A spin-1 Coulomb problem with Rashba coupling, in a Zeeman field

In effective atomic units, H = ½p² + 2(S_xp_y − S_yp_x) − 0.25S_z − 1/r, with spin-1 matrices S. Enclose E, the lowest level with J_z = L_z + S_z = 1, in the 2D continuum.

Bounds, including intermediate ones, are rounded outwards (lower ones down, upper ones up), and each ε up to which W ≥ 0 is proved is rounded down. Gaps and percentages come from the printed numbers.

Without the attraction, H₀ has the lowest band ½p² − √((2p_y)² + (2p_x)² + 0.25²). At its minimum the spin makes an angle with the field whose cosine is 0.0625, and the energy is E₀ = −2²/2 − 0.25²/8 = −257/128.

Absorbing the coupling into a matrix gauge field costs at most (4 + 4)/2, so the diamagnetic inequality gives E ≥ −2 − 4 − 0.25 = −6.25. Giving 0.25p² to the attraction puts its lowest level in this sector, n = 1/2, at −2/0.5. Then the band of H₀ − 0.25p² starts at −2²/1 − 0.5·0.25²/8 ≥ −4.004. Together, E ≥ −8.004. From above, the trial function e^(−λr) with n, m, spin = 1/2, 0, +1 has ⟨H⟩ = 0.5λ² − 2λ − 0.25, and λ = 2 gives E ≤ −2.25.

To prove E ≥ ε, show that H − ε has no negative eigenvalue. For a share t of the kinetic energy, write H − ε = [t(p² + λ²)/2 − 1/r] + W. The bracket is diagonal in the Sturmians, which are Coulomb functions with the common exponent λ and ⟨1/r⟩ = 1. Its entries are tλn − 1, with n = radial nodes + |m| + ½, so only the first few are negative. If W ≥ 0, then W ≥ WP(PWP)⁻¹PW for any projector P (Aronszajn), and with P on a few Sturmians that leaves a finite matrix. For one function φ, with w = ⟨s, Wφ⟩ on each Sturmian s, the determinant changes sign, so that one negative eigenvalue is lifted, if ⟨φ, Wφ⟩ + Σw²/(tλn − 1) < 0. Sturmians left out of a table have w = 0.

Take t = 0.39, λ = 3 and ε = −5.14. Then the band of H₀ − 0.195p² starts at −2²/1.22 − 0.61·0.25²/8 ≥ −3.28346. That is at least ε + tλ²/2 = −3.385, so W ≥ 0. For the single Sturmian φ with n, m, spin = 1/2, 0, +1,
  Wφ = [0.915/r + 0.64 + 2(S_xp_y − S_yp_x) − 0.25S_z]φ.
The table has each operator's element between s and φ at λ = 1. By scaling, w is their sum with the weights 0.64/3 ≈ 0.21333, 2 and −0.25/3 ≈ −0.083333, plus 0.915 for s = φ.
s (n, m, spin) | overlap | S_xp_y − S_yp_x | S_z | w | tλn − 1 | w²/(tλn − 1)
1/2, 0, +1 | 1/2 | 0 | 1/2 | 0.98000 | −0.415 | −2.3142
3/2, 0, +1 | −1/2 | 0 | −1/2 | −0.064999 | 0.755 | 0.00560
3/2, 1, 0 | 0 | 1/2 | 0 | 1.0000 | 0.755 | 1.3245
The last column and ⟨φ, Wφ⟩ = 0.98000 add up to −0.0041 < 0. That lifts the bracket's only negative entry, so E ≥ −5.14.

A mixture φ = Σ c·s does better, at t = 0.32, λ = 3 and ε = −4.45. Then the band of H₀ − 0.16p² starts at −2²/1.36 − 0.68·0.25²/8 ≥ −2.94649. That covers ε + tλ²/2 = −3.01. With ⟨X⟩ for ⟨s, Xφ⟩ at λ = 3,
  w = ⟨s, Wφ⟩ = 2.04·n·c − 0.05⟨1⟩ + 2⟨S_xp_y − S_yp_x⟩ − 0.25⟨S_z⟩.
s (n, m, spin) | c | ⟨1⟩ | ⟨S_xp_y − S_yp_x⟩ | ⟨S_z⟩ | w | tλn − 1 | w²/(tλn − 1)
1/2, 0, +1 | 20 | 3.333 | −3.500 | 3.333 | 12.40 | −0.52 | −295.7
3/2, 0, +1 | 0 | −3.000 | 0 | −3.000 | 0.9000 | 0.44 | 1.8
3/2, 1, 0 | −7 | −3.5000 | 12.949 | 0 | 4.653 | 0.44 | 49.21
5/2, 0, +1 | −1 | −0.8333 | 3.500 | −0.8333 | 2.150 | 1.4 | 3.302
5/2, 1, 0 | 0 | 2.021 | 0 | 0 | −0.1011 | 1.4 | 0.0073
5/2, 2, −1 | 2 | 1.667 | −8.573 | −1.667 | −6.613 | 1.4 | 31.24
7/2, 0, +1 | 0 | 0.5000 | 0 | 0.5000 | −0.1500 | 2.36 | 0.0095
7/2, 1, 0 | 0 | 0 | −2.225 | 0 | −4.450 | 2.36 | 8.391
7/2, 2, −1 | 0 | −0.7454 | 0 | 0.7454 | −0.1491 | 2.36 | 0.0094
Here Σ cw = 200.1 and the last column sums to −201.7. Their total is negative, so E ≥ −4.45.

Now P takes all Sturmians with n ≤ N. The upper bound is Rayleigh–Ritz's in the same shells, with its own λ, and both are checked in interval arithmetic.
N | functions | λ | t | lower | upper | gap/binding | seconds, given λ
1/2 | 1 | 3 | 0.39 | −5.14 | −2.2 | 1.2 | 0.009
3/2 | 3 | 3 | 0.337 | −4.55 | −3.74 | 0.34 | 0.01
5/2 | 6 | 3 | 0.32 | −4.417 | −4.327 | 0.038 | 0.009
9/2 | 12 | 3 | 0.32 | −4.38697 | −4.3841 | 0.0012 | 0.009
13/2 | 18 | 3 | 0.319 | −4.386114 | −4.386029 | 3.6e-5 | 0.01
19/2 | 27 | 3 | 0.319 | −4.38608728 | −4.38608686 | 1.8e-7 | 0.01
The binding energy obeys 2.37827436 ≤ E₀ − E ≤ 2.37827478, and relative gaps use its lower end. The earlier lower bounds fall short of the best upper one by 78% (diamagnetic inequality), 152% (shared kinetic energy), 32% (one-function projection) and 2.7% (mixture).

Perturbation theory from −2 adds −0.25 at first order, and −2 (|m| = 1) at second order. Its total, −4.250, is above the best upper bound by 5.7% of the binding energy.

At N = 13/2 and λ = 3, a small t leaves more Sturmians with tλn < 1, and a large t makes W ≥ 0 fail sooner:
t | 1/(tλ) | W ≥ 0 is proved up to ε = | lower
0.03 | 11.1 | −2.205 | none found
0.08 | 4.17 | −2.542 | −4.38697
0.2 | 1.67 | −3.407 | −4.38623
0.319 | 1.04 | −4.378 | −4.386114
0.63 | 0.529 | −8.244 | −8.25

The best Ritz function's moments (uncertified), with the first trial's in brackets, are ⟨1/r⟩ ≈ 4.03 (4.00), ⟨r⟩ ≈ 0.483 (0.500), ⟨S_xp_y − S_yp_x⟩ ≈ −2.25 (0) and ⟨S_z⟩ ≈ 0.506 (1.00). The weights of abs(m) = 0, 1 and 2 are 0.5872, 0.3314 and 0.0814.

Other levels, bounded the same way:
sector | level | lower | upper | level − E ≥ | ≤
J_z = 0 | 1 | −5.0421 | −5.0420 | −0.6561 | −0.6559
J_z = 2 | 1 | −2.7955 | −2.7954 | 1.5905 | 1.5907
J_z = −1 | 1 | −4.1571 | −4.1570 | 0.2289 | 0.2291

Varying a factor on the coupling:
factor | E₀ | binding at least | at most
0.3 | −0.2668 | 2.1528 | 2.1529
0.7 | −0.9959 | 2.2559 | 2.2562
1 | −257/128 | 2.3782 | 2.3783
1.4 | −3.924 | 2.6170 | 2.6171